Relaxation of a shock in a biased exclusion process with up to 2 particles a site

A particle hops from a site with a to a neighbour with b at rate u(a)v(b) times 4/5 to the right and 1/5 to the left, where u(1…2) = 2, 1 and v(0…1) = 3, 2. Detailed balance makes minus the generator similar to a symmetric H = Σhᵢ on the infinite chain. Bound Δ, the infimum of its positive spectrum over finite changes to the empty chain, the full chain and the kink that is empty on the left and full on the right.

All bounds are rounded outwards (lower ones down, upper ones up). The percentage width comes from the printed bounds, as does the percentage after “more than”, which is rounded up.

By occupations, minus the generator has these nonzero blocks on one bond:
01 10: [[6,−6], [−24,24]]/5, eigenvalues 0, 6
02 11 20: [[3,−3,0], [−16,20,−4], [0,−12,12]]/5, characteristic polynomial x(5x² − 35x + 48), eigenvalues 0, (35 − √265)/10, (35 + √265)/10
12 21: [[2,−2], [−8,8]]/5, eigenvalues 0, 2
The largest eigenvalue of any block is at most 6. The slowest blocks on two bonds are
001 010 100: [[6,−6,0], [−24,30,−6], [0,−24,24]]/5, eigenvalues 0, 18/5, 42/5
002 011 020 101 110 200: [[3,−3,0,0,0,0], [−16,26,−4,−6,0,0], [0,−12,15,0,−3,0], [0,−24,0,30,−6,0], [0,0,−16,−24,44,−4], [0,0,0,0,−12,12]]/5, eigenvalues 0, 1.56, 2.35, 4.10, 7.07, …
012 021 102 111 120 201 210: [[8,−2,−6,0,0,0,0], [−8,11,0,−3,0,0,0], [−24,0,27,−3,0,0,0], [0,−16,−16,40,−4,−4,0], [0,0,0,−12,14,0,−2], [0,0,0,−12,0,18,−6], [0,0,0,0,−8,−24,32]]/5, eigenvalues 0, 1.49, 2.35, 2.90, 5.96, …
022 112 121 202 211 220: [[3,−3,0,0,0,0], [−16,22,−2,−4,0,0], [0,−8,10,0,−2,0], [0,−12,0,15,−3,0], [0,0,−8,−16,28,−4], [0,0,0,0,−12,12]]/5, eigenvalues 0, 1.22, 2.07, 2.50, 5.30, …
122 212 221: [[2,−2,0], [−8,10,−2], [0,−8,8]]/5, eigenvalues 0, 6/5, 14/5

Upper bounds. A lone particle or hole has the band w(1 − (4/5)cos k), with w = 6 or 2, so Δ ≤ 2/5. A kink's sector has exactly one zero mode, so by min–max the second level of any truncation is at least Δ. The configurations …00122…, …001022…, …002122…, …0010022…, …0011122…, …0022122… give [[8,−6,−2,0,0,0], [−24,33,0,−6,−3,0], [−8,0,13,0,−3,−2], [0,−24,0,33,0,0], [0,−16,−16,0,48,0], [0,0,−8,0,0,13]]/5, whose lowest level is about 0.132 and whose second is at most 1.90. A droplet, a few particles in the empty chain or holes in the full one, has no zero mode, so its first level counts. It is taken up to translation, at k = 0. Keeping more and more configurations:
sector of | configurations kept | Δ ≤ | seconds, including any abandoned larger truncations
…0022… | 5, 19, 147 | 2.66, 1.19, 0.609 | 0.7
…00122… | 6, 22, 164 | 1.90, 1.06, 0.596 | 0.5
…00200… | 3, 5, 9, 15, 31 | 1.73, 1.58, 1.55, 1.55, 1.55 | 0.04
…002100… | 8, 19, 53, 134, 526 | 2.25, 1.95, 1.91, 1.91, 1.91 | 1
…22022… | 3, 5, 9, 15, 31 | 1.10, 0.938, 0.858, 0.827, 0.809 | 0.05
…220122… | 8, 19, 53, 134, 526 | 1.49, 1.30, 1.24, 1.22, 1.21 | 0.9

Lower bounds. Let εₘ be the least nonzero level of m consecutive terms with open ends. Terms more than 1 apart commute, so their products are ≥ 0, and ‖h‖ ≤ 6. Squaring the block and adding its translates, as Knabe did, then gives Δ ≥ (mεₘ − 6)/(m − 1), which no length below makes positive. More flexibly, a semidefinite program makes Σᵢⱼhᵢhⱼ/(m − |i − j|) − γΣhᵢ/m + Y⊗1 − 1⊗Y ≥ 0 on the block, where Y acts on the excited states of m − 1 terms, within each class of strings that they connect. Over all translates Y cancels and only distant products are missing, so H² ≥ γH and Δ ≥ γ.
m | largest matrix | εₘ ≥ | particles in it | unknowns in Y | γ | seconds
2 | 7 | 6/5 | 5 | 5 | 0.399999 | 0.04
3 | 19 | 0.8686 | 7 | – | not run | <0.01
4 | 51 | 0.7055 | 9 | – | not run | 0.02
5 | 141 | 0.6143 | 11 | – | not run | 0.06
6 | 393 | 0.5584 | 13 | – | not run | 0.5

What mattered at m = 2. Each version of that inequality is limited by a worst block state (uncertified), whose products at distance 0, 1, … add up to about the best γ, in units of its energy. With Y = 0 it has 40, 60% of its energy on successive terms, whereas Y forces equal shares.
version | % of its energy in the leading parts of h, by particles n on the bond | products by distance | γ
Y = 0 | n = 2: 75, n = 1: 25 | 3.140, −2.946 | 0.193
full | n = 3: 100 | 2.000, −1.600 | 0.399999

So 0.399999 ≤ Δ ≤ 2/5, a width of under 0.001% of the upper bound. No kink or droplet has a positive level more than 0.00025% below the lower of the lone particle's and hole's bands.